Consistent marginals for the XY Kondo necklace

Each cell n ∈ ℤ has two spins ½, with Pauli matrices (Xₙ, Yₙ, Zₙ) and (X′ₙ, Y′ₙ, Z′ₙ), and

H = Σₙ [XₙXₙ₊₁ + YₙYₙ₊₁ + 0.5 (XₙX′ₙ + YₙY′ₙ + ZₙZ′ₙ)].

Bound the ground-state energy per cell, e, by requiring a cluster's density matrix to look translation invariant.

Gaps and percentages come from the printed, rounded numbers, unless stated otherwise.

On the consecutive sites 1, 1′, 2, 2′, 3 (written 1…3), sharing each term equally among its copies gives

K = (1/2) (X₁X₂ + X₂X₃ + Y₁Y₂ + Y₂Y₃) + (1/4) (X₁X′₁ + X₂X′₂ + Y₁Y′₁ + Y₂Y′₂ + Z₁Z′₁ + Z₂Z′₂),

whose translates add up to H. The sectors of K begin at −2.1867 for even parity of the number of steps down from all spins up and −2.1867 for odd. So e ≥ −2.1867 (bounds are verified and rounded outwards). Averaged over translations, the true state has the same reduced density matrix (marginal) on sites 1, 1′, 2 and on 2, 2′, 3, and minimizing ⟨K⟩ under that condition raises the bound to −2.0880. To see what matters, each row below requires one more operator to have the same mean on all its copies in the cluster. Each was picked for its gain and simplicity, from up to 13 tried at that step.

operator | copies' means in the previous optimal density matrix | e ≥ | part of the full gain so far | lost if only this row is dropped (from unrounded values)
ZₙZ′ₙ | −0.77, −0.38 | −2.1210 | 67% | 0.9%
XₙXₙ₊₁ | −0.52, −0.61 | −2.1153 | 72% | 3%
Y′ₙYₙ₊₁ | 0.42, 0.51 | −2.1116 | 76% | 9%
YₙY′ₙ | −0.744, −0.698 | −2.1087 | 79% | 14%
XₙX′ₙ | −0.788, −0.729 | −2.1030 | 85% | 14%
X′ₙXₙ₊₁ | 0.44, 0.52 | −2.0965 | 91% | 12%
ZₙZₙ₊₁ | −0.210, −0.279 | −2.0911 | 97% | 5%

The multipliers of these conditions add terms that cancel between translates. Rounded, they give the certificate

K′ = 0.29 X₁X₂ + 0.71 X₂X₃ + 0.5 Y₁Y₂ + 0.5 Y₂Y₃ − 0.09 X₁X′₁ + 0.59 X₂X′₂ − 0.08 Y₁Y′₁ + 0.58 Y₂Y′₂ + 0.31 Z₁Z′₁ + 0.19 Z₂Z′₂ − 0.16 Y′₁Y₂ + 0.16 Y′₂Y₃ − 0.28 X′₁X₂ + 0.28 X′₂X₃ + 0.15 Z₁Z₂ − 0.15 Z₂Z₃.

The sectors of K′ begin at −2.0967 for even parity and −2.0967 for odd. So e ≥ −2.0967. The last row's −2.0911 uses the multipliers before rounding, and the full −2.0880 uses all the conditions, in separate certificates.

Matrix-product states of bond dimension χ give e ≤ −1.917 (χ = 2), −1.965 (χ = 4) and −1.977 (χ = 8 to 32). The best product state found has −1.500, so the correlation energy is about 0.477. The table's three lower bounds impose no condition, equal means for the terms of H, and equal marginals. The gap from the third to −1.977 is given relative to the correlation energy.

best cluster tried of each length | states | no condition | terms of H | marginals | gap | time
1, 1′, 2 | 8 | −2.404 | −2.404 | −2.404 | 90% | 0.3 s
1…2′ | 16 | −2.404 | −2.404 | −2.404 | 90% | 0.01 s
1…3 | 32 | −2.1867 | −2.112 | −2.0880 | 23% | 0.02 s
1…3′ | 64 | −13/6 | −2.108 | −2.087 | 23% | 0.03 s
1…4 | 128 | −2.121 | −2.048 | −2.030 | 11% | 0.08 s
1…4′ | 256 | −2.107 | −2.047 | −2.030 | 11% | 0.7 s

Hence −2.030 ≤ e ≤ −1.977. The lower bound comes from the marginals on sites 1…4, by a separate certificate that is not printed. On sites 1…4′, operators outside H close 24% of the gap left at −2.047.

uncertified mean | optimum on 5 spins | on 8 | trial state
XₙXₙ₊₁ | −0.532 | −0.497 | −0.446
YₙYₙ₊₁ | −0.532 | −0.497 | −0.446
XₙX′ₙ | −0.748 | −0.755 | −0.782
YₙY′ₙ | −0.748 | −0.755 | −0.782
ZₙZ′ₙ | −0.554 | −0.561 | −0.607
Y′ₙYₙ₊₁ | 0.452 | 0.425 | 0.384
X′ₙXₙ₊₁ | 0.452 | 0.425 | 0.384
ZₙZₙ₊₁ | −0.251 | −0.228 | −0.209

The optimum has entropy 1.06 bits on sites 1…3 but 1.44 on 1, 1′, 2, a drop that no translation-invariant state can have. On 1…4′ the drop is 1.1 bits.

With coefficient g on O = ZₙZ′ₙ, equal marginals within sites 1…4 and freshly optimized trial states with χ ≤ 16 give:

g | e ≥ | e ≤ | product state | gap | ⟨O⟩ at the optimum | in the trial state
0.25 | −1.907 | −1.845 | −1.500 | 18% | −0.425 | −0.439
0.5 | −2.030 | −1.977 | −1.500 | 11% | −0.561 | −0.608
0.75 | −2.185 | −2.144 | −1.500 | 6.4% | −0.673 | −0.720
1 | −2.364 | −2.334 | −1.500 | 3.6% | −0.756 | −0.793
1.5 | −2.771 | −2.754 | −1.625 | 1.5% | −0.858 | −0.876